Sums of squares for the XY chain in a transverse field

Each site n ∈ ℤ has a spin ½, with Pauli matrices Xₙ, Yₙ, Zₙ, and

H = Σₙ [−XₙXₙ₊₁ − 0.75 YₙYₙ₊₁ − 2 Zₙ].

Bound the ground-state energy per site, e, by writing H as a constant plus squares.

Bounds are rounded outwards (lower ones down, upper ones up). Gaps come from the printed numbers.

Term by term, e ≥ −3.75. Anticommuting terms do better: (−X₁X₂ − 0.75Y₂Y₃ − 2Z₂)² = 5.5625, so e ≥ −√5.5625 ≥ −2.359.

A square A†A has a nonnegative mean, and a Pauli string's lies in [−1, 1]. Write ≃ for equality once summed over translates.
A = 8 − 2Z₁ − 6Z₂ − 4X₁X₂ − 3Y₁Y₂ has A†A = 129 − 32Z₁ − 96Z₂ − 64X₁X₂ − 48Y₁Y₂ ≃ 129 − 128Z₁ − 64X₁X₂ − 48Y₁Y₂.
The summand of H is then ≃ 0.015625 A†A − 2.015625, so e ≥ −2.015625.

Matrix-product states of bond dimension χ give e ≤ −2.010444 (χ = 2 to 32). The best product state found has −2.000000, which puts the correlation energy at about 0.010444. Gaps to −2.010444 below are fractions of that.

A semidefinite program finds the best squares built from all strings, of limited length, in a window of sites, with leftover terms of H bounded by their size:

most factors | most sites spanned | window | strings | e ≥ | gap | time
1 | 1 | 4 | 13 | −2.0126 | 21% | 0.01 s
1 | 1 | 12 | 37 | −2.010541 | 0.93% | 0.02 s
2 | 2 | 4 | 40 | −2.0126 | 21% | 0.02 s
2 | 2 | 10 | 112 | −2.01056 | 1.1% | 0.1 s
2 | 3 | 6 | 100 | −2.01122 | 7.4% | 0.07 s
3 | 3 | 4 | 112 | −2.0126 | 21% | 0.05 s
3 | 3 | 6 | 208 | −2.01122 | 7.4% | 0.5 s
2 | 3 | 10 | 184 | −2.01056 | 1.1% | 0.5 s
3 | 3 | 8 | 304 | −2.01073 | 2.7% | 4 s
3 | 4 | 6 | 397 | −2.01122 | 7.4% | 3 s

So −2.010541 ≤ e ≤ −2.010444. The lower bound comes from the row (1, 1, 12), by a separate certificate that is not printed. The row (1, 1, 12) falls from −2.010541 to −3.75 when the squares may not use Yₙ anywhere and −3.75 without Xₙ. Strings that it uses less were not tested.

uncertified mean | best row's optimum | trial state
XₙXₙ₊₁ | 0.091 | 0.089
YₙYₙ₊₁ | −0.077 | −0.077
Zₙ | 0.989 | 0.989